Temple's bound with a proved gap for a 16-site piece of the square lattice in the Hubbard model

The sites, with one orbital each, lie on a square grid:

 1   2   3   4   5
 6       7   8   9
10  11      12  13
    14  15  16

The 19 nearest-neighbour bonds are 1–2–3–4–5, 7–8–9, 10–11, 12–13, 14–15–16, 1–6, 3–7, 4–8, 5–9, 6–10, 8–12, 9–13, 11–14 and 12–16. The Hamiltonian is H = −Σ tᵢⱼhᵢⱼ + U Σ nᵢ↑nᵢ↓, where hᵢⱼ = Σσ (c†ᵢσ cⱼσ + h.c.) hops along a bond. The hopping tᵢⱼ is 0.5 on 15–16, and 1 on the other bonds, with U = 2.

With three electrons and total spin 1/2, this finite lattice model has 1,360 multiplets, with energies E₀ ≤ E₁ ≤ …. We bound E₀ from both sides, using only products of the Hamiltonian with vectors.

Bounds are rounded outwards: lower ones (including Temple's ρ) down, and upper ones (the mean energies) up. Differences and percentages come from the printed numbers.

Temple's inequality says that a state with mean energy m and variance σ² gives E₀ ≥ m − σ²/(ρ − m), provided that m < ρ ≤ E₁. It follows from ⟨(H − E₀)(H − ρ)⟩ ≥ 0. A Ritz value for E₁ is an upper bound, so it can't serve as ρ. But the repulsion is positive, so no level Eⱼ falls as U grows, and at U = 0 all are known. The one-electron levels are ±2.7463, ±1.9051, ±1.7613, ±1.3118, ±1.1897, ±0.7862, ±0.4218 and ±0.2097. Listing their occupations from the lowest up, the free doublets begin:

level | occupations | energy
E₀ | 21 | −7.3977
E₁ | 201 | −7.2539
E₂ | 2001 | −6.8044
E₃ | 20001 | −6.6823
E₄ | 12 | −6.5565
E₅–E₆ | 111 | −6.4127

The free E₁ gives ρ = −7.254, but at U = 2 the best trial state has m = −7.1597798, which is above it. So start from E₂ ≥ −6.805 and raise U in steps, with the start and the steps planned from the numerical low spectrum up to the final U. Eⱼ ≥ x means that at most j levels lie below x, so finding i of them in a window under x leaves at most j − i below the window, there and at all larger U. Residuals verify each value to 10⁻⁴ (<0.01 s in all, without the planning).

U | known | eigenvalues found below that | conclusion
2 | E₂ ≥ −6.805 | −6.9762 | E₁ ≥ −6.977

So ρ = −6.977 is valid at U = 2. The trial states are Lanczos vectors grown from the free ground doublet, which has Σ⟨nᵢ↑nᵢ↓⟩ = 0.0005 + 0.0025 + 0.0148 + 0.0246 + 2×0.0064 + 0.0001 + 0.0080 + 0.0657 + 0.0244 + 0.00002 + 0.000009 + 0.0138 + 0.000008 + 0.000007 + 0.0003 ≈ 0.1675, and so m ≈ −7.3977 + 2×0.1675. The tridiagonal matrix begins with −7.06, 0.65, −0.39, −1.36, −1.99 on its diagonal and 0.75, 2.75, 2.89, 2.75 beside it. Lehmann's bound is Temple's for the vector of the same Krylov space that makes it highest. Widths are shares of the 0.0971 that m gains in all.

Lanczos steps | m ≥ E₀ | σ² | ρ − m | Temple | width | Lehmann | width
0 | −7.0627 | 0.558 | 0.0857 | −13.6 | 6733% | −13.6 | 6733%
1 | −7.134 | 0.0688 | 0.157 | −7.58 | 459% | −7.53 | 408%
2 | −7.146 | 0.0170 | 0.169 | −7.25 | 107% | −7.225 | 81%
3 | −7.15017 | 0.00673 | 0.17317 | −7.190 | 41% | −7.176 | 27%
4 | −7.152 | 0.00498 | 0.175 | −7.181 | 30% | −7.165 | 13%
6 | −7.1554 | 0.00583 | 0.1784 | −7.189 | 35% | −7.1611 | 5.9%
8 | −7.1580 | 0.00313 | 0.1810 | −7.176 | 19% | −7.1602 | 2.3%
10 | −7.159064 | 0.00119 | 0.182064 | −7.1657 | 6.8% | −7.15986 | 0.82%
12 | −7.15958 | 0.000563 | 0.18258 | −7.1627 | 3.2% | −7.15981 | 0.24%
15 | −7.159765 | 0.000046 | 0.182765 | −7.16002 | 0.26% | −7.159788 | 0.024%
20 | −7.1597798 | 0.00000068 | 0.1827798 | −7.159784 | 0.0043% | −7.159782 | 0.0023%

Taking E₀ ≈ −7.1597798, after two steps the upper bound is off by 0.014 and Temple's by 0.090. The inequality allows the admixed states to sit at ρ, 0.183 above E₀, while their typical excitation energy σ²/(m − E₀) is 0.0170/0.014 ≈ 1.2. Temple's last bound is −7.159784, and Lehmann's best gives −7.159782 ≤ E₀ ≤ −7.1597798. This doublet is nondegenerate, with the next at least 0.1827798 higher.